Using the spin of an open shell in a 2-RDM bound: 7 electrons in 6 orbitals of the radical cation of methyl isocyanate

C₂H₃NO⁺, the radical cation of methyl isocyanate (SMILES CN=C=O, with its heavy atoms numbered from the left). Its heavy atoms lie in the xy plane. Bond lengths in Å: N–C3 1.21; C3–O 1.14. We keep 7 electrons in 6 atom-centred combinations of ROHF/6-31G* orbitals of the doublet, and freeze the other 22. They are 1 = pz(C3), 2 = pz(O), 3 = p(C3), 4 = p(O), 5 = p(N), 6 = pz(N).

H = Σ h_pq E_pq + ½ Σ (pq|rs)(E_pq E_rs − δ_qr E_ps), where E_pq = a_p†a_q + b_p†b_q, and a and b annihilate up and down electrons. Our bounds are for this finite model, defined by these rounded integrals, with h_pq = h_qp, (pq|rs) = (qp|rs) = (rs|pq) and all others zero. Repulsion integrals under 2 were replaced by their mean field. All energies are in millihartree.
h11 = −3106, h22 = −3472, h33 = −3097, h44 = −3476, h55 = −3001, h66 = −2804, h12 = −176, h16 = −110, h26 = −22, h34 = −182, h35 = −132, h45 = 2
(11|11) = 670, (11|22) = 400, (11|33) = 596, (11|44) = 390, (11|55) = 369, (11|66) = 355, (22|22) = 836, (22|33) = 387, (22|44) = 754, (22|55) = 225, (22|66) = 215, (33|33) = 662, (33|44) = 398, (33|55) = 381, (33|66) = 351, (44|44) = 841, (44|55) = 227, (44|66) = 215, (55|55) = 748, (55|66) = 616, (66|66) = 647
(12|12) = 7, (13|13) = 35, (15|15) = 4, (16|16) = 6, (24|24) = 42, (26|26) = 2, (34|34) = 7, (35|35) = 8, (45|45) = 2, (56|56) = 38
(11|16) = −12, (11|35) = −8, (22|12) = −4, (22|16) = −18, (22|26) = 19, (22|34) = −4, (22|35) = −14, (22|45) = 10, (33|16) = −11, (33|35) = −9, (33|45) = −2, (44|12) = −4, (44|16) = −16, (44|26) = 17, (44|34) = −4, (44|35) = −16, (44|45) = 12, (55|12) = −10, (55|16) = −9, (55|26) = 13, (55|34) = −13, (55|35) = −8, (55|45) = 14, (66|12) = −11, (66|16) = −8, (66|26) = 13, (66|34) = −11, (66|35) = −4, (66|45) = 10
(12|16) = −2, (12|26) = −2, (12|34) = 5, (12|35) = −2, (13|24) = 5, (13|56) = 4, (15|56) = −2, (16|35) = 4, (25|56) = 2, (34|35) = −2, (34|45) = −2, (35|45) = −2

How cheaply can we narrow the window on the energy E of the lowest doublet, and how much comes from its spin alone? The variational 2-RDM (two-electron reduced density matrix) lower bound, or bootstrap, is a semidefinite program. Its unknowns are the one- and two-body moments (expectation values), and it minimizes ⟨H⟩ under conditions that the true state meets. The moments that it finds, the minimizer, need not be those of any state. They can be taken real, and averaged over spin rotations and the changes of orbitals' signs that leave H unchanged. For an open shell, averaging over rotations makes the program smaller but the bound weaker. We start with the sum rules ⟨N⟩ = 7, ⟨E_pq N⟩ = 7⟨E_pq⟩ and ⟨S²⟩ = ¾, and with ⟨O†O⟩ ≥ 0 for every O that removes two electrons (the P condition), adds two (Q) or moves one (G). Our plan from the start is to take the state with Sz = S in place of the average over rotations. In the first step we compare that with some cheap conditions, and then we set a target for the gap. At each later step we try further conditions, going on to larger ones, up to a limit, if none gains much. We shortlist them by their results, and from that list keep the cheapest that meets the target, or else the cheapest that gains at least two thirds as much as the best.

For orbital 1, say, α1 = a1†a1, β1 = b1†b1, α1′ = 1 − α1, n1 = E11, m1 = 2 − n1, q1 = n1 − 1, S1 is its spin, and s1 projects on single occupation. A configuration lists the number of electrons in each orbital. The upper bound comes from a trial state, here the lowest doublet eigenvector, at −14721.40. Its main configurations, with their weights rounded down, are 110221 17.9%, 111211 14.9%, 111121 10.4%, 021121 9.7%, 020221 6.2%, 021211 4.8%. Numbers are computed in floating point unless they are called proved. Proved bounds are rounded outwards. Unproved energies and gains can be off by 1 in their last digit, as we round them so that they add up. Working uses the printed numbers, an expectation value given without working uses the unrounded moments, and a 0 may be a small number rounded.

Step 1. P, Q and G give −14744.41, which leaves a gap of 23.01. We show a few of the moments, rounded, in units of 10⁻³. We mostly pick ones that differ a lot from the trial state's, or that a test below depends on.
moment | meaning | trial state | minimizer
m5 | holes in p(N) | 385 | 463
q6 | excess electrons in pz(N) | −117 | −59
S1·S3 | spin correlation of pz(C3) and p(C3) | 11 | 21
S1·S6 | spin correlation of pz(C3) and pz(N) | −151 | −186
S2·S6 | spin correlation of pz(O) and pz(N) | 102 | 78
S5·S6 | spin correlation of p(N) and pz(N) | 15 | 32
E61 | an electron from pz(C3) to pz(N) | 504 | 520
Against the trial state, the minimizer changes the terms of H that move no electrons by −31.8. Among the others, it saves most on moving an electron from pz(C3) to pz(N) (−6.2), then an electron from pz(O) to pz(N) (−5.0).

In this step we search separately for inequalities that involve the total spin, and reserve up to two numbered tests for them, even if other kinds of test promise more. To find the other numbered tests, we scan thousands of simple inequalities and equations at the minimizer, and pick a few that it breaks, favouring short ones with a large estimated gain.

(1) Let T = S3 + S4 + S5, the spin of p(C3), p(O) and p(N), and R = S − T. They must couple to spin ½, so T·S = ½(S² + T² − R²) is 0 if T² = 0, and otherwise has these ranges: T² = ¾, −¼ to ¾; T² = 2, −½ to 1; T² = 15/4, −¾ to 5/4. So T² − T·S ≥ 0.
⟨T·R⟩ = ⟨S1·S3 + S2·S3 + S3·S6 + S1·S4 + S2·S4 + S4·S6 + S1·S5 + S2·S5 + S5·S6⟩ = 21 + (−16) + (−21) + (−9) + 16 + 2 + (−5) + 4 + 32 = 24
With T·S = T² + T·R, ⟨T² − T·S⟩ = ⟨−T·R⟩ = −24, which is impossible. The trial state gives 2.2.

(2) An odd number of electrons in pz(C3), pz(O) and pz(N) leaves a net spin. With Y = q1 + q2 + q6 and T = S1 + S2 + S6, Y + 2Tz is odd, so its square is at least 1, and averaging over rotations gives 3Y² + 4T² ≥ 3.
⟨Y²⟩ = ⟨3 − s1 − s2 − s6 + 2 q1q2 + 2 q1q6 + 2 q2q6⟩ = 3000 − 611 − 593 − 778 + 2(−283) + 2(−126) + 2(−56) = 88
⟨T²⟩ = ⟨¾ s1 + ¾ s2 + ¾ s6 + 2 S1·S2 + 2 S1·S6 + 2 S2·S6⟩ = ¾(611) + ¾(593) + ¾(778) + 2(−319) + 2(−186) + 2(78) = 632.5
⟨3Y² + 4T² − 3⟩ = 3(88) + 4(632.5) − 3000 = −206, which is impossible. The trial state gives 13.7.

(3) X = q1 + q2 + q6, the electrons in pz(C3), pz(O) and pz(N) less 3, takes integer values, so X² ≥ X.
⟨X⟩ = ⟨q1 + q2 + q6⟩ = −139 + 321 + (−59) = 123
⟨X²⟩ = ⟨3 − s1 − s2 − s6 + 2 q1q2 + 2 q1q6 + 2 q2q6⟩ = 3000 − 611 − 593 − 778 + 2(−283) + 2(−126) + 2(−56) = 88
⟨½X(X − 1)⟩ = ½(88) − ½(123) = −17.5, which is impossible. The trial state gives 1.

Erdahl's T1 condition is ⟨O†O + OO†⟩ ≥ 0 for any sum O of products of three annihilators. The three-body terms cancel. T2 is like T1, but for products of a creator followed by two annihilators. Braces limit O to some orbitals. Three sets in braces give the orbitals for each of O's three factors. Doublet or quartet limits O to that spin. We can ask that a few orbitals have a positive reduced density matrix, with only the electron numbers and spins that the other orbitals can complete. Its higher moments are new unknowns, shared with any other condition on those orbitals.
A condition's cost is its number of Lagrange multipliers: one for an equation or inequality, and r(r + 1)/2 for each spin block with r rows, which makes 2034 for P, Q and G. Its least eigenvalue is that of its matrix at the current minimizer, in the moments' units, with a row for each distinct product of operators. Its gain is the rise in the bound when we add it and solve again. A density matrix has a row for each allowed state. Higher moments are chosen to make the least eigenvalue as large as possible, even where kept conditions share them.
Instead of averaging over rotations, we can take the member |ψ⟩ of the multiplet with Sz = S. Its up and down moments are then separate unknowns, the sum rules say that N↑ − 4, N↓ − 3 and S₊ = Σ a_p†b_p annihilate it, and each block has one change in Sz instead of one spin.
To search for good orbitals for a type of condition, we estimate the gains of many choices, solve with up to three of the most promising, and list the best. Other candidates may just take the orbitals of a numbered test. In all we solve with 16 conditions, and list 10.
condition | cost | least eigenvalue | gain
(3) alone | 1 | – | 0.94
(1) alone | 1 | – | 2.09
(3) for every choice of orbitals | 20 | – | 0.94
(2) for every choice of orbitals | 20 | – | 2.70
density matrix of {1,2,6} | 104 | −0.80 | 2.95
quartet T1 | 210 | −9.9 | 6.69
T1 on {3,4,5,6} | 220 | −13 | 3.70
quartet T2 on {3,4,5,6} | 300 | −10 | 1.54
quartet T2 on {1,3,4,5,6}†{1,3,6}{2,3,6} | 465 | −11 | 2.32
P, Q and G for Sz = S | 5772 | – | 13.52
Taking Sz = S gains most in this table, but we put a low cap on the others' cost. Adding all of T1 instead would gain 11.12 at a cost of 2695. As planned, we take Sz = S from now on, and the gap falls to 9.49. We set a target of 0.7.

Step 2. The unit is now 10⁻⁴.
moment | meaning | trial state | minimizer
q4 | excess electrons in p(O) | 5986 | 5773
m5q6 | holes in p(N) times excess electrons in pz(N) | 7 | 280
α5 − β5 | spin density of p(N) | 207 | 472
α6 − β6 | spin density of pz(N) | 7264 | 6974
S3·S5 | spin correlation of p(C3) and p(N) | −1954 | −2112

(4) In a doublet, the spins of p(C3) and p(N) are correlated equally along every axis, since 3 S3z S5z − S3·S5 has spin 2, which can't couple ½ to ½.
⟨3 S3z S5z − S3·S5⟩ = ⟨−½ α3α5′ + ½ β3α5′ + ½ α3β5′ + a3†b5†b3a5 − ½ β3β5′⟩ = −½(1844) + ½(531) + ½(677) + 1400 − ½(2212) = −24, which is impossible.

(5) X = β3 + β4 − β5′ takes integer values, so X(X − 1) ≥ 0.
⟨½X(X − 1)⟩ = ⟨β5′ + β3β4 − β3β5′ − β4β5′⟩ = 2321 + 1944 − 2212 − 2134 = −81, which is impossible. The trial state gives 2.8.

(6) This tests the amplitude for moving an electron from p(N) to p(O) with the T2 operators u = a5†b3b4 and v = a5†b3b5, writing (u,v) for ⟨u†v + vu†⟩.
(u,u) = ⟨β3β4α5′ + β3′β4′α5⟩ = ⟨1 − β3 − β4 − α5′ + β3β4 + β3α5′ + β4α5′⟩ = 10000 − 4094 − 7802 − 1848 + 1944 + 531 + 1354 = 85
(v,v) = ⟨β3α5′β5 + β3′α5β5′⟩ = ⟨β5′ + β3α5′ − β3β5′ − α5′β5′⟩ = 2321 + 531 − 2212 − 141 = 499
(u,v) = ⟨−b4†b5 + b4†b5β3 + b4†b5α5′⟩ = −(−1750) + (−1812) + (−194) = −256
For O = 2u + v, (O,O) = 4(85) + 499 + 4(−256) = −185, which is impossible. The trial state gives 134. Mixing in 185/319 ≈ 58% of the trial state would repair it, so alone it can close at most that much of the gap.

Spin-resolved P, Q and G count only the part of O|ψ⟩ whose spin equals its Sz = M ≥ 0. With O′ = [S₊, O] and O″ = [S₊, O′], its squared norm is ⟨O†O⟩ − ⟨O′†O′⟩/(2M + 2) + ⟨O″†O″⟩/(2(2M + 2)(2M + 3)). The quadrupole sum rules say that all two-body operators of spin 2 have zero expectation in a doublet.
We solve with 13 conditions, and list 10.
condition | cost | least eigenvalue | gain
(5) alone | 1 | – | 0.47
(6) alone | 1 | – | 0.10
T2 on {1,2} | 116 | 175 | 0.00
quadrupole sum rules | 120 | – | 0.75
density matrix of {3,4,5} | 218 | – | 1.52
density matrices of {1,2,6}, {3,4,5} and {3,5,6} | 654 | – | 2.71
spin-resolved P | 786 | −36 | 0.03
spin-resolved Q | 786 | −39 | 0.20
T2 on {1,2,6}†{3,5}{3,4,5} | 1212 | −93 | 1.35
spin-resolved G | 3294 | −43 | 0.93
We keep the density matrices of {1,2,6}, {3,4,5} and {3,5,6}, and the gap falls to 6.78.

Step 3.
moment | meaning | trial state | minimizer
m5q6 | holes in p(N) times excess electrons in pz(N) | 7 | 274
α5 − β5 | spin density of p(N) | 207 | 495
α6 − β6 | spin density of pz(N) | 7264 | 6949
S5·S6 | spin correlation of p(N) and pz(N) | 148 | 241
E61 | an electron from pz(C3) to pz(N) | 5037 | 5142

(7) In a doublet, the spins of p(O) and p(N) are correlated equally along every axis, since 3 S4z S5z − S4·S5 has spin 2, which can't couple ½ to ½.
⟨3 S4z S5z − S4·S5⟩ = ⟨−½ α4α5′ + ½ β4α5′ + ½ α4β5′ + a4†b5†b4a5 − ½ β4β5′⟩ = −½(1802) + ½(1338) + ½(1755) + 385 − ½(2122) = −30.5, which is impossible.

We solve with 20 conditions, and list 12. From a long list like this one we also drop some at random, but never the best of all.
condition | cost | least eigenvalue | gain
quadrupole sum rules | 120 | – | 0.63
density matrix of {1,5,6} | 218 | – | 1.17
density matrices of {1,2,3}, {1,2,4} and {1,5,6} | 654 | – | 1.32
spin-resolved P | 786 | −14 | 0.01
spin-resolved Q | 786 | −24 | 0.16
T2 on {3,4,5}†{1,2}{1,2,6} | 1212 | −33 | 0.47
T2 on {1,2,6}†{3,4,5}{3,4,5} | 1422 | −35 | 0.69
T1 on {1,2,3,5,6} | 2660 | −31 | 0.45
spin-resolved G | 3294 | −30 | 0.76
T1 on {1,3}{1,3,5,6}{2,3,4,5,6} | 3402 | −53 | 0.84
T2 on {3,4,5,6} | 8432 | −29 | 0.50
all of T1 | 8610 | −76 | 2.60
We keep all of T1, and the gap falls to 4.18.

Step 4.
moment | meaning | trial state | minimizer
q6 | excess electrons in pz(N) | −1166 | −993
m5q6 | holes in p(N) times excess electrons in pz(N) | 7 | 217
α5 − β5 | spin density of p(N) | 207 | 416
α6 − β6 | spin density of pz(N) | 7264 | 7051
E61 | an electron from pz(C3) to pz(N) | 5037 | 5123
Against the trial state, the minimizer changes the terms of H that move no electrons by −8.4. Among the others, it saves most on moving an electron from pz(C3) to pz(N) (−3.2).

(8) In a doublet, the spins of pz(C3) and pz(N) are correlated equally along every axis, since 3 S1z S6z − S1·S6 has spin 2, which can't couple ½ to ½.
⟨3 S1z S6z − S1·S6⟩ = ⟨½ α1α6 − ½ β1α6 − ½ α1β6 + a1†b6†b1a6 + ½ β1β6⟩ = ½(1978) − ½(3670) − ½(498) + 1056 + ½(50) = −14, which is impossible.

T2′ extends T2 by letting each of its two squares add its own single annihilators, on any of the same orbitals, to O.
condition | cost | least eigenvalue | gain
quadrupole sum rules | 120 | – | 0.38
density matrices of {1,2,3}, {1,2,4} and {1,5,6} | 654 | – | 0.68
spin-resolved P | 786 | 1.9 | 0.00
spin-resolved Q | 786 | −15 | 0.10
density matrices of {1,2,3}, {1,2,4}, {1,2,5} and {1,3,4} | 872 | – | 0.08
spin-resolved G | 3294 | −15 | 0.32
T2 on {3,4,5,6} | 8432 | −11 | 0.11
T2′ on {3,4,5,6} | 9912 | −29 | 0.33
T2 on {1,2,3,4,5,6}†{3,4,5,6}{3,4,5,6} | 18888 | −19 | 0.46
T2 on {1,2,4,6}†{1,2,3,4}{1,2,3,4,6} | 20272 | −3.1 | 0.01
T2 on {1,2,3,4,5,6}†{2,3,4,5,6}{2,3,4,5,6} | 47970 | −37 | 1.65
T2′ on {1,2,3,4,5,6}†{2,3,4,5,6}{2,3,4,5,6} | 53166 | −72 | 3.12
We keep T2′ on {1,2,3,4,5,6}†{2,3,4,5,6}{2,3,4,5,6}, and the gap falls to 1.06.

We stop here, as the conditions have grown too costly.

The bound falls short of the target. All three spin-resolved conditions and the quadrupole sum rules, in place of our additions, would leave 7.66. Leaving out each addition in turn would lose 0.00, 0.16 and 3.12. For comparison, P, Q and G for Sz = S would leave 4.94 with all of T1 at a cost of 8610, or 0.42 with all of T2′ at a cost of 109632.

For the conditions that we kept, the Lagrange multipliers write H as a constant plus terms with nonnegative expectation values (a sum-of-squares certificate, too long to print). Rounding them and the trial state, checking in exact arithmetic and rounding the result outwards proves −14722.47 ≤ E ≤ −14721.39.
Evaluating the certificate in the trial state shows where the remaining gap is, rounded so as to add up: 0.03 in Q, 0.14 in G, 0.01 in the density matrices of {1,2,6}, {3,4,5} and {3,5,6}, 0.10 in all of T1 and 0.78 in T2′ on {1,2,3,4,5,6}†{2,3,4,5,6}{2,3,4,5,6}. The other condition has under 0.01.